Ising model on the two-sublattice honeycomb lattice, with J₁, J₂, J₂′ and Y

The infinite two-sublattice honeycomb lattice consists of the integer points (x, y) with x − y ≡ 1 (type A) or 2 (type B) mod 3, with metric R² = x² + xy + y². Each site has a spin σ = ±1, and H = Σ J σᵢσⱼ + Σ Y σᵢσⱼσₖσₗ, counting each pair once, with couplings labelled by symmetry class. Y acts on every image of the centred triangle (1,−1), (1,0), (2,0), (0,1) (1/2 per site).

class | R² | example | pairs per site
1 | 1 | (1,0) to (0,1), A–B | 3/2
2 | 3 | (1,0) to (0,2), A–A | 3/2
2′ | 3 | (2,0) to (0,1), B–B | 3/2

Bound the ground-state energy per site, E₀, for (J₁, J₂, J₂′, Y) = (10, 10, 2, 5), (3, 2, −1, −1), (2, −2, 2, −1) and (4, 1, 1, −1).

With spatial averages C = ⟨σᵢσⱼ⟩ and U = ⟨σᵢσⱼσₖσₗ⟩, the energy per site is E = (3/2)J₁C₁ + (3/2)J₂C₂ + (3/2)J₂′C₂′ + (1/2)YU. An inequality that holds in every state of a small cluster can be averaged over all the cluster's symmetry images. That makes it a linear constraint on these moments in any configuration, periodic or not. Below, a, b, c, … are the values on a cluster's sites, in order, and brackets give the classes of their pairs. Each step adds a constraint that the last optimum violates, and minimizes E again. The steps were picked from a wider search, with the final certificate known.

For (10, 10, 2, 5), E = 15C₁ + 15C₂ + 3C₂′ + (5/2)U. Term by term, E ≥ −71/2 at the moments (C₁, C₂, C₂′, U) = (−1, −1, −1, −1).
On the triangle a (1,0), b (0,1), c (0,2) [ab, bc in class 1; ac in 2], ⟨(a+b+c)²⟩ = 3 + 4C₁ + 2C₂ ≥ 1, as the sum is odd, so L₁ = 1 + 2C₁ + C₂ ≥ 0. It was −2 at the last optimum; now linear programming gives E ≥ −41/2 at (0, −1, −1, −1).
On the equilateral triangle a (1,0), b (−1,1), c (0,2) [all pairs in class 2], (a+b+c)² ≥ 1 gives L₂ = 1 + 3C₂ ≥ 0. It was −2; now E ≥ −31/2 at (−1/3, −1/3, −1, −1).
On (1,0), (2,0), (0,1) [ab, ac in 1; bc in 2′], (a+b+c)² ≥ 1 gives L₃ = 1 + 2C₁ + C₂′ ≥ 0. It was −2/3; now E ≥ −27/2 at (−1/3, −1/3, −1/3, −1).
On the centred triangle a (1,−1), b (1,0), c (2,0), d (0,1) [ab, bc, bd in 1; ac, ad, cd in 2′; abcd in U], ⟨(1−a)(1−b)(1−c)(1−d) + (1+a)(1+b)(1+c)(1+d)⟩ = 2 + 6C₁ + 6C₂′ + 2U, so L₄ = 1 + 3C₁ + 3C₂′ + U ≥ 0. It was −2; now E ≥ −23/2 at (−1/3, −1/3, 1/3, −1).
The certificate is E + 23/2 = 6L₁ + 3L₂ + L₄ + (3/2)(1 + U), in which no term is negative. From above, a search of periodic cells suggests σ = −1 only where 7x − y ≡ 1, 2, 4, 7, 11, 17, 20, 22 mod 24 (16-site cell). Per cell 16 of 24, 16 of 24 and 8 of 24 pairs are antiparallel, which matches the optimum, so E₀ = −23/2.
Relative to the ordering energy (a uniformly random configuration’s energy minus this one’s), 23/2, the gap went 209%, 78%, 35%, 17%, 0, and dropping one constraint reopens it to 70% (L₁), 52% (L₂) or 17% (L₄). For general couplings the multipliers are (3J₁ − 3J₂′)/4 on L₁, (2J₂ + J₂′ − J₁)/4 on L₂, J₂′/2 on L₄ and (Y − J₂′)/2 on (1 + U). Varying Y alone, the proof holds for Y ≥ 2. Below 2 the structure is beaten by σ = −1 only where x + y ≡ 0 mod 2 (4-site cell), with moments (−1/3, −1/3, −1/3, 1).

For (3, 2, −1, −1), E = (9/2)C₁ + 3C₂ − (3/2)C₂′ − (1/2)U. With L₁ to L₄, E ≥ −9/2 at (−1/3, −1/3, 1, 1).
On the centred triangle a (1,−1), b (1,0), c (2,0), d (0,1), add these lines, whose means follow the arrows:
  ab + bc + bd → 3C₁
  −(ac + ad + cd) → −3C₂′
  −3abcd → −3U
Over 2⁴ states the least sum is −3, so L₅ = 1 + C₁ − C₂′ − U ≥ 0. It was −4/3; now E ≥ −23/6 at (−1/3, −1/3, 1, −1/3).
The certificate is E + 23/6 = 2L₁ + (1/3)L₂ + (1/2)L₅ + (1 − C₂′). Take σ = −1 only at (1,0), (0,2), with periods (3,0), (0,3) (6-site √3×√3 cell). Per cell 6 of 9, 6 of 9 and 0 of 9 pairs are antiparallel, which matches the optimum, so E₀ = −23/6.
Relative to the ordering energy, 23/6, the gap went 17%, 0, and dropping one constraint reopens it to 70% (L₁), 17% (L₂) or 17% (L₅). As U = −1/3 + (1/2)L₁ − (1/6)L₂ − L₅ + (1 − C₂′), any configuration within ε of E₀ has −1/3 − 2ε ≤ U ≤ −1/3 + ε.

For (2, −2, 2, −1), E = 3C₁ − 3C₂ + 3C₂′ − (1/2)U. With L₁ to L₅, E ≥ −11/2 at (−1/3, 1, −1/3, 1).
The certificate is E + 11/2 = L₄ + 3(1 − C₂) + (3/2)(1 − U). Take σ = −1 only at (2,0), (0,1), with periods (3,0), (0,3) (6-site √3×√3 cell). Per cell 6 of 9, 0 of 9 and 6 of 9 pairs are antiparallel, which matches the optimum, so E₀ = −11/2.
Relative to the ordering energy, 11/2, dropping one constraint reopens the gap to 18% (L₄). The simpler choice of σ = −1 on type A and σ = +1 on type B has moments (−1, 1, 1, −1), so the certificate's nonzero term is 1 − U = 2, and it lies (3/2)·2 = 3 above the lower bound.

For (4, 1, 1, −1), E = 6C₁ + (3/2)C₂ + (3/2)C₂′ − (1/2)U. With L₁ to L₅, E ≥ −7/2 at (−1/3, −1/3, −1/3, 1).
The certificate is E + 7/2 = (3/2)L₁ + (3/2)L₃ + (1/2)(1 − U). Take σ = −1 only where x + y ≡ 0 mod 2 (4-site cell). Per cell 4 of 6, 4 of 6 and 4 of 6 pairs are antiparallel, which matches the optimum, so E₀ = −7/2.
Relative to the ordering energy, 7/2, dropping one constraint reopens the gap to 29% (L₁). Dropping just L₃ costs nothing. For general couplings the multipliers are 3J₂/2 on L₁, (J₁ − 2J₂ + J₂′)/2 on L₃, (J₁ − 2J₂ − 2J₂′)/2 on L₅ and (2J₂ + 2J₂′ − J₁ − Y)/2 on (1 − U). Varying J₂′ alone, the proof holds for 1/2 ≤ J₂′ ≤ 1. Below 1/2 the structure is beaten by σ = −1 on type A and σ = +1 on type B, with moments (−1, 1, 1, −1).

The searches whose results were kept took 0.03 s, with candidate clusters and inequalities already listed.